Error bounds on the occupation of 21a in allyl chloride

Allyl chloride, C₃H₅Cl, has the SMILES C=CCCl, whose order numbers its heavy atoms. The conformer taken has these (x, y, z) in Å: C1 (−0.24, −0.44, −1.34), C2 (0.46, −0.23, −0.22), C3 (−0.05, 0.54, 0.95), Cl4 (−0.07, −0.50, 2.42), H on C1 (0.18, −0.98, −2.18), H on C1 (−1.26, −0.07, −1.45), H on C2 (1.48, −0.61, −0.13), H on C3 (0.58, 1.40, 1.18), H on C3 (−1.07, 0.89, 0.78). Ĥ is the Coulomb Hamiltonian of 8 electrons (32 more are frozen) in 7 orbitals: 17a² 18a² 19a² 20a² of Hartree–Fock (RHF) in cc-pVDZ, and the span of their 3 most occupied MP2 natural virtuals. Its rounded integrals define a finite-basis problem, not the continuum one. Energies are in mEh, with totals counted from E(RHF) = −576.003 Eh. The Fock levels are 17a −521 (41% on H), 18a −436 (84% on Cl4), 19a −431 (88% on Cl4), 20a −377 (47% on C1), 21a 245 (50% on C1), 22a 978 and 23a 991. Percentages are uncertified weights of orbitals on atoms (all H together) and, below, of vectors in excitations i → a of the RHF determinant (only the largest are listed).

ψ is the lowest of 490 ¹A states (in C₁), and A is the occupation of 21a, the number of electrons in that orbital. Operators are projected on these states. Enclose ⟨A⟩ in ψ from the means E, a and standard deviations σ, Δ of Ĥ, A in trial states φ: configuration interaction truncated by excitation rank. A sharp floor under the second level may be used. Bounds are rounded outwards. Widths are taken from the printed bounds; other table entries, intermediate steps and diagnostics use unrounded values.

As an exception, ratios quoted in the text come from the printed numbers. Bounds on sin θ are rounded up, and the worst-case cos θ down.

The one-electron matrix of A has the rounded eigenvalues 0 (×6), 1. Filling the unrounded ones from either end with 4 pairs gives A₋ = 0 ≤ A ≤ A₊ = 2. The determinant is an eigenstate of A, with Δ = 0, and its σ² = 260² is 33% 18a 19a → 22a 23a, 22% 20a² → 21a² and 9.2% 18a² → 22a². The second ¹A level (75% 17a → 21a), rounded down, is β = 393. A verified Cholesky factorization of Ĥ − β plus a rank-one term proves that only ψ lies below it (this step needs the whole matrix, and is not timed below).

Write ψ = φ cos θ + χ sin θ, with χ ⊥ φ. Any admixture of levels above β adds to the spread of φ's energy, so (Temple, Eckart) tan θ ≤ σ/(β − E), which for CISD is 55.84/(393 + 44.2): at worst, sin θ = 0.1267 and cos θ = 0.9919. If B ⪰ 0 has mean b in φ, Cauchy–Schwarz gives ⟨B⟩ ≥ ⟨ψ|B|φ⟩²/b ≥ (b cos θ − Δ sin θ)²/b for a positive bracket (Weinhold). Here a = 0.062 and Δ = 0.3462. For B = A the bracket is 0.062×0.9919 − 0.3462×0.1267 = 0.018, which adds next to nothing to A₋. For B = 2 − A the bracket is 1.938×0.9919 − 0.3462×0.1267 = 1.878, so ⟨A⟩ ≤ 2 − 1.878²/1.938 ≈ 0.2.

The same steps for each trial state, with the milliseconds taken to find it, give:
φ | dimension | ms | E | σ | a | Δ | sin θ ≤ | lower | upper
RHF | 1 | <0.1 | 0.0 | 260 | 0.000 | 0 | 0.552 | A₋ | 0.61
CISD | 91 | 0.6 | −44.2 | 55.8 | 0.062 | 0.346 | 0.127 | A₋ | 0.18
CISDT | 255 | 3 | −44.2 | 55.7 | 0.062 | 0.346 | 0.127 | A₋ | 0.18
CISDTQ | 420 | 9 | −45.2 | 4.58 | 0.066 | 0.358 | 0.0105 | 0.058 | 0.074
CISDTQ5 | 480 | 12 | −45.2 | 4.56 | 0.066 | 0.358 | 0.0104 | 0.058 | 0.074

The width at CISDTQ5 is 24% of 0.0662, the distance from RHF's 0 to the uncertified true 0.0662.

Diagonalization (uncertified) gives E₀ = −45.23 and ⟨A⟩ = 0.0662, and locates the slack. For some of the trial states, the table compares the bound on sin θ that an exact E₀ would allow with the true value, and then shows what the error χ is made of and how much it changes ⟨A⟩:
φ | E − E₀ | Eckart's √((E − E₀)/(β − E₀)) | true sin θ | χ | cosine of χ and (A − a)φ | linear term, sin 2θ ⟨χ, Aφ⟩ | ⟨A⟩ − a
CISD | 1.0 | 0.049 | 0.019 | 91% quadruples | 0.28 | 0.0037 | 0.0043
CISDT | 1.0 | 0.048 | 0.019 | 92% quadruples | 0.28 | 0.0037 | 0.0043
CISDTQ | 0.0042 | 0.0032 | 0.00093 | 98% 6-fold excitations | 0.030 | 2.0×10⁻⁵ | 2.2×10⁻⁵
CISDTQ5 | 0.0042 | 0.0031 | 0.00092 | 99% 6-fold excitations | 0.030 | 2.0×10⁻⁵ | 2.1×10⁻⁵

At CISDT, the bound on sin θ is 6.7 times the truth: it allows for an error only 438 above E₀, while the root-mean-square excitation is 2930. For CISDT, (A − a)φ is 97% doubles and χ mainly quadruples, and taking the two as parallel overstates the linear term 3.6-fold.

With CISDTQ5's sin θ ≤ 0.0104, other observables are bounded too:
observable | range | RHF | a | Δ | lower | upper
inverse-distance sum at C3, Σ1/r over the active electrons, with r measured from the C3 nucleus (in a₀⁻¹) | [2.066, 2.571] | 2.4385 | 2.4381 | 0.0713 | 2.4365 | 2.4396
spatial extent, Σr² over the 8 active electrons, about the centre of nuclear charge (in a₀²) | [86.5, 133] | 116.4 | 116.34 | 7.65 | 116.18 | 116.51

Varying C2–C3 (moving its two sides rigidly), with new orbitals, CISDTQ5 gives:
C2–C3 | β − E | σ | sin θ ≤ | range | a | Δ | lower | upper
1.30 Å | 439 | 4.52 | 0.0104 | [0, 2] | 0.062 | 0.346 | 0.054 | 0.070
1.49 Å | 438 | 4.56 | 0.0104 | [0, 2] | 0.066 | 0.358 | 0.058 | 0.074
1.70 Å | 428 | 4.73 | 0.0111 | [0, 2] | 0.071 | 0.370 | 0.062 | 0.080